A one-dimensional cluster A₃B₂ with contact forces

The real line holds three bosons A of mass 1 and two bosons B of mass 1. H = Σpᵢ²/2mᵢ + Σgᵢⱼδ(xᵢ − xⱼ) over ten pairs (ħ = 1), where g(AA) = 0, g(AB) = −4 and g(BB) = 1. Is A₃B₂ stable, and where is the bottom E of its spectrum?

Decimal bounds, including those on the margin of stability, are rounded outwards (lower ones down, upper ones up). Percentages come from the printed bounds.

A pair of reduced mass μ has the cusp exp(−κ|x|), with κ = −μg: κ(AA) = 0 × 1/2 = 0, κ(AB) = 4 × 1/2 = 2 and κ(BB) = −1 × 1/2 = −1/2. So AB is bound at −½ × 2 × 4 = −4.

Hall–Post: the internal kinetic energy is the sum of the pairs' relative ones with weights (mᵢ + mⱼ)/5, and each weight divides that pair's energy. Dropping the BB repulsion leaves E ≥ −6 × 4/(2/5) = −60.

Barta: E is at least the least Hψ/ψ of any positive ψ. The product ψ of the ten cusps cancels every δ, and decays in each gap at the rate a = Σκ of the pairs spanning it. With vᵢ = −∂ᵢ ln ψ/mᵢ, the six orderings up to reflection have
ordering | a | v | Hψ/ψ = −Σ½mv² | probability
AAABB | 4, 8, 12, 11/2 | −4, −4, −4, 13/2, 11/2 | −8 − 8 − 8 − 169/8 − 121/8 = −241/4 | 0.0788
AABAB | 4, 8, 11/2, 11/2 | −4, −4, 5/2, 0, 11/2 | −8 − 8 − 25/8 − 121/8 = −137/4 | 0.1719
AABBA | 4, 8, 11/2, 4 | −4, −4, 5/2, 3/2, 4 | −8 − 8 − 25/8 − 9/8 − 8 = −113/4 | 0.2364
ABAAB | 4, 11/2, 11/2, 11/2 | −4, −3/2, 0, 0, 11/2 | −8 − 9/8 − 121/8 = −97/4 | 0.2501
ABABA | 4, 11/2, 11/2, 4 | −4, −3/2, 0, 3/2, 4 | −8 − 9/8 − 9/8 − 8 = −73/4 | 0.1719
BAAAB | 11/2, 11/2, 11/2, 11/2 | −11/2, 0, 0, 0, 11/2 | −121/8 − 121/8 = −121/4 | 0.0909
The least value, in AAABB, proves E ≥ −241/4 = −60.2500. The probabilities go as 1/Πa, halved for ABABA and BAAAB with no separate mirror image, and averaging with their unrounded values gives E ≤ −494351/16892 ≤ −29.2653.

The v need not be a gradient. Squaring ∂ᵢ + mᵢvᵢ proves E ≥ −max Σ½mv² whenever the separation speeds of two neighbours, before and after their exchange, add up to at least −2g: 0 for AA, 8 for AB and −2 for BB. The optimum rounds to this, with v reversed and negated in mirror images.
ordering | v | Σ½mv²
AAABB | −2.86, −2.86, −2.86, 4.78, 3.78 | 30.8378
AABAB | −3.87, −3.87, 1.02, 1.38, 5.35 | 30.76055
AABBA | −3.98, −3.98, 1.98, 0.98, 5.01 | 30.83085
ABAAB | −4.8, −2.35, 0.76, 0.76, 5.64 | 30.76365
ABABA | −5.16, −2.04, 0, 2.04, 5.16 | 30.7872
BAAAB | −5.55, 0, 0, 0, 5.55 | 30.8025
In ABAAB, for instance, AB has 2.45 + 5.55 = 8 with BAAAB, BA has 3.11 + 4.89 = 8 with AABAB, AA has 2 × 0 = 0 and AB has 4.88 + 3.12 = 8 with ABABA. Hence E ≥ −30.8378.

For an upper bound, let the rate in a gap depend freely on the two groups that it separates: a = 4.4 for A–A₂B₂, 5.4 for B–A₃B, 7.9 for A₂–AB₂, 6.2 for AB–A₂B and 10.6 for B₂–A₃.
ordering | probability | v | Σ½mv² | contacts Σga
AAABB | 0.1086 | −4.4, −3.5, −2.7, 5.2, 5.4 | 47.55 | −42.4 + 5.4 = −37
AABAB | 0.1856 | −4.4, −3.5, 1.7, 0.8, 5.4 | 32.15 | −31.6 − 24.8 − 21.6 = −78
AABBA | 0.2278 | −4.4, −3.5, 1.7, 1.8, 4.4 | 28.55 | −31.6 + 6.2 − 17.6 = −43
ABAAB | 0.2365 | −4.4, −1.8, 0, 0.8, 5.4 | 26.20 | −17.6 − 24.8 − 21.6 = −64
ABABA | 0.1451 | −4.4, −1.8, 0, 1.8, 4.4 | 22.60 | −17.6 − 24.8 − 24.8 − 17.6 = −84.8
BAAAB | 0.0964 | −5.4, −0.8, 0, 0.8, 5.4 | 29.80 | −21.6 − 21.6 = −43.2
The unrounded entries give E ≤ −29.9157, and sums of 3, 8 and 24 such functions, with identical particles told apart and then symmetrized, give −30.0702, −30.1946 and −30.2695 (5.4 s).

Against E ≤ −30.2695, relative gaps are 98% for Hall–Post, 99% for Barta and 1.7% for the unrounded v, whose bound is −30.7955 (30 ms). Dropping the BB repulsion lowers that to −32.824. Uncertified, the optimum's multipliers (and the trial state) give probability 0.216 (0.231) to ABAAB, 0.214 (0.215) to AABBA and 0.200 (0.200) to AABAB, the trial state's three likeliest orderings, while ⟨δ⟩ is 1.80 (1.88) for AA, 2.64 (2.60) for AB and 1.88 (1.94) for BB.

The same bound on the fragments gives thresholds of at least −18.3708 for A + A₂B₂, at least −13.5000 for B + A₃B, at least −12.5744 for AB + A₂B, at least −7.6951 for A₂ + AB₂ and 0 for B₂ + A₃. So A₃B₂ is stable, by at least 11.8987, or about 39% of |E|.